Is Seidl's plan optimal for three electrons with a softened Coulomb repulsion?

On a continuous line, the unit cells from x = 0 to 11 have constant densities ρ = A 0.1, B 0.3, C 0.4, D 0.4, E 0.3, F 0.1, G 0.1, H 0.2, J 0.3, K 0.4, L 0.4. Pairs at distance d repel with w = 1/√(d² + 9). V is the least mean repulsion of any plan, a joint distribution of the 3 positions with density ρ.

Bounds on V are rounded outwards (lower ones down, upper ones up), and percentages come from the printed numbers. Numbers after “at least” are rounded down, and those after “within” up, as is the constant κ.

With ∫xρ = 17.5 and ∫x²ρ = 134.80, the mean d² of a pair is at most (134.80 − 306.25/3) ≈ 32.7, which would need a fixed centre of mass. As w is falling and convex in d², V ≥ 0.464.

The running totals of ρ are 0.1, 0.4, 0.8, 1.2, 1.5, 1.6, 1.7, 1.9, 2.2, 2.6, 3. Seidl's plan puts particles where they reach t, t + 1 and t + 2, for t uniform in (0, 1), moving linearly through
t | positions | repulsion, at the unrounded positions
0 | 0, 3.5, 8.33 | 0.506
0.1 | 1, 3.75, 8.67 | 0.541
0.2 | 1.33, 4, 9 | 0.542
0.4 | 2, 4.67, 9.5 | 0.549
0.5 | 2.25, 5, 9.75 | 0.548
0.6 | 2.5, 6, 10 | 0.541
0.7 | 2.75, 7, 10.25 | 0.542
0.8 | 3, 7.5, 10.5 | 0.544
0.9 | 3.25, 8, 10.75 | 0.548
1 | 3.5, 8.33, 11 | 0.549
Integrating over t gives V ≤ 0.54245194. The plan would be optimal if w were convex in d, but w is concave below d ≈ 2.12. The tangent at d = 3.82 stays under w down to 0, and using it on that stretch makes w convex and gives V ≥ 0.53920539. The two differ because neighbours come within 2.67.

A plan on cell centres becomes a continuous one, with the same distances, when all particles slide together across their cells. This one gives V ≤ 0.5484:
probability | cells | d | repulsion, rounded
0.1 | ADJ | 3, 8, 5 | 0.2357 + 0.1170 + 0.1715 = 0.5242
0.1 | BEJ | 3, 7, 4 | 0.2357 + 0.1313 + 0.2000 = 0.5670
0.2 | BEK | 3, 8, 5 | 0.2357 + 0.1170 + 0.1715 = 0.5242
0.1 | CFK | 3, 7, 4 | 0.2357 + 0.1313 + 0.2000 = 0.5670
0.1 | CGL | 4, 8, 4 | 0.2000 + 0.1170 + 0.2000 = 0.5170
0.2 | CHL | 5, 8, 3 | 0.1715 + 0.1170 + 0.2357 = 0.5242
0.1 | DDK | 0, 6, 6 | 0.3333 + 0.1491 + 0.1491 = 0.6315
0.1 | DJL | 5, 7, 2 | 0.1715 + 0.1313 + 0.2774 = 0.5802

For a lower bound, take any plan and round each coordinate up or down at random, independently and without bias, to a mesh of spacing h. That adds a variance of h²/6 on average, so if w″ ≤ κ the repulsion rises by at most κh²/6 for each pair, or κh²/2 in all. Here w″ peaks at d² = 13.5, and κ = 0.0075 suffices. Whatever the plan, each cell's weight goes equally to its ends, giving node occupations m. So for any potential u on the nodes, the rounded plan costs at least the mesh bound, Σmu + min(repulsion − Σu), minimized over all their configurations. For h = 1, with an optimal u rounded:
x = 0, 1, 2, 3, 4, 5, 6, 7, 8, 9, 10, 11: m = 0.05, 0.2, 0.35, 0.4, 0.35, 0.2, 0.1, 0.15, 0.25, 0.35, 0.4, 0.2; u = 0, 0.0473, 0.1032, 0.1532, 0.196, 0.1828, 0.1756, 0.1756, 0.1888, 0.1486, 0.1059, 0.05
Rounded down, Σmu is 0.40749 and the minimum is 0.13220, with particles at 4, 8 and 11.

Finer meshes, with upper bounds from sliding plans across cells of side h (the best of which stands for V in gap/V), give
h | nodes | mesh bound | κh²/2, rounded up | V ≥ | V ≤ | gap/V | time
1 | 12 | 0.5396 | 0.0038 | 0.5358 | 0.5484 | 2.3% | 0.01 s
1/2 | 23 | 0.54239 | 0.00094 | 0.54145 | 0.54335 | 0.35% | 0.01 s
1/4 | 45 | 0.54235 | 0.00024 | 0.54211 | 0.54268 | 0.11% | 0.02 s
1/8 | 89 | 0.542371 | 0.000059 | 0.542312 | 0.542496 | 0.034% | 0.06 s
1/16 | 177 | 0.542400 | 0.000015 | 0.542385 | 0.542421 | 0.0066% | 0.6 s
1/32 | 353 | 0.5424014 | 0.0000037 | 0.5423977 | 0.5424091 | 0.0021% | 6 s

In the finest mesh plan, particles come as close as 0.031, and the centre of mass has variance 1.1, against 1.1 in Seidl's. A particle's mean distance to its nearest neighbour, by its cell, is (uncertified)
cell | A | B | C | D | E | F | G | H | J | K | L
Seidl's plan | 3.12 | 2.68 | 3.52 | 3.81 | 2.68 | 3.12 | 3.54 | 3.00 | 4.18 | 4.75 | 3.08
mesh plan | 3.18 | 2.75 | 3.68 | 3.47 | 2.75 | 3.18 | 3.56 | 3.00 | 4.14 | 4.78 | 3.08

The best of these bounds are 0.5423977 ≤ V ≤ 0.5424091, so Seidl's plan is too high by at least 0.0078%. Changing the range in w = 1/√(d² + s), and taking the better of the mesh h = 1/16 and the bounds from Seidl's plan:
s | V ≥ | V ≤ | Seidl's plan | which is
1 | 0.6675 | 0.6676 | 0.6676 | optimal, as the tangent at d = 1.28 leaves w unchanged at all its distances
4 | 0.6087 | 0.6088 | 0.6088 | optimal, as the tangent at d = 2.55 leaves w unchanged at all its distances
25 | 0.42628 | 0.42630 | 0.42909 | too high by at least 0.65%
81 | 0.2862 | 0.2863 | 0.2893 | too high by at least 1.0%